A semiclassical series with a proved remainder for a deep well in three dimensions

(a) A particle in three dimensions has H = −∇² + V with V = g²F² and F = r⁵ + r³ + 2r (ħ²/2m = 1). E₀ is its lowest energy with angular momentum ℓ = 3. Enclose E₀ for every g > 0.
(b) As in (a), with F = r⁵ + r³ + 3r.

Bounds are rounded outwards (lower ones down, upper ones up). Percentage gaps come from the rounded numbers as printed.

(a) Writing ψ = r³Yf(r), with Y a spherical harmonic, makes f a radial function in 9 dimensions, with ∇²f = f″ + 8f′/r and weight r⁸.

If exp(−∫W) decays, E₀ lies between the extremes of the local energy U = V + div W − W², where div W = W′ + 8W/r. With W = gF + W₁, U = g(div F − 2FW₁) + A, where A = div W₁ − W₁². F grows while the corrections stay bounded, so the decay is assured.

Here div F = 13r⁴ + 11r² + 18, which is 18 where F = 0. W₁ = r(13r² + 11)/(2(r⁴ + r² + 2)) makes the bracket equal to that everywhere, and A = (13r⁶ + 58r⁴ + 605r² + 396)/(4(r⁴ + r² + 2)²). Now
  (r⁴ + r² + 2)²A = 13r⁶/4 + 29r⁴/2 + 605r²/4 + 99 ≥ 0
  (r⁴ + r² + 2)²(26 − A) = 26r⁸ + 195r⁶/4 + 231r⁴/2 − 189r²/4 + 5 = (35721/320)(r² − 40/189)² + 26r⁸ + 195r⁶/4 + 1239r⁴/320 ≥ 0
so 18g ≤ E₀ ≤ 18g + 26.

At three couplings, the last bounds on E₀ and their gap as a share of the energy itself are
g | lower | upper | numerical (uncertified) | gap
4 | 72.0 | 98.0 | 96.9 | 27%
16 | 288.0 | 314.0 | 313.7 | 8.3%
64 | 1152.0 | 1178.0 | 1177.1 | 2.2%

(b) Here div F = 13r⁴ + 11r² + 27, which is 27 where F = 0. W₁ = r(13r² + 11)/(2(r⁴ + r² + 3)) makes the bracket equal to that everywhere, and A = (13r⁶ + 58r⁴ + 891r² + 594)/(4(r⁴ + r² + 3)²). Now
  (r⁴ + r² + 3)²A = 13r⁶/4 + 29r⁴/2 + 891r²/4 + 297/2 ≥ 0
  (r⁴ + r² + 3)²(12609/620 − A) = 12609r⁸/620 + 23203r⁶/620 + 79273r⁴/620 − 62451r²/620 + 21411/620 = (r² − 1/3)²(12609r⁴/620 + 31609r²/620 + 148417/930) + 9073/540 ≥ 0
so 27g ≤ E₀ ≤ 27g + 12609/620.

At three couplings, the last bounds on E₀ and their gap as a share of the energy itself are
g | lower | upper | numerical (uncertified) | gap
2 | 54.0 | 74.4 | 72.5 | 28%
8 | 216.0 | 236.4 | 234.1 | 8.7%
32 | 864.0 | 884.4 | 881.1 | 2.3%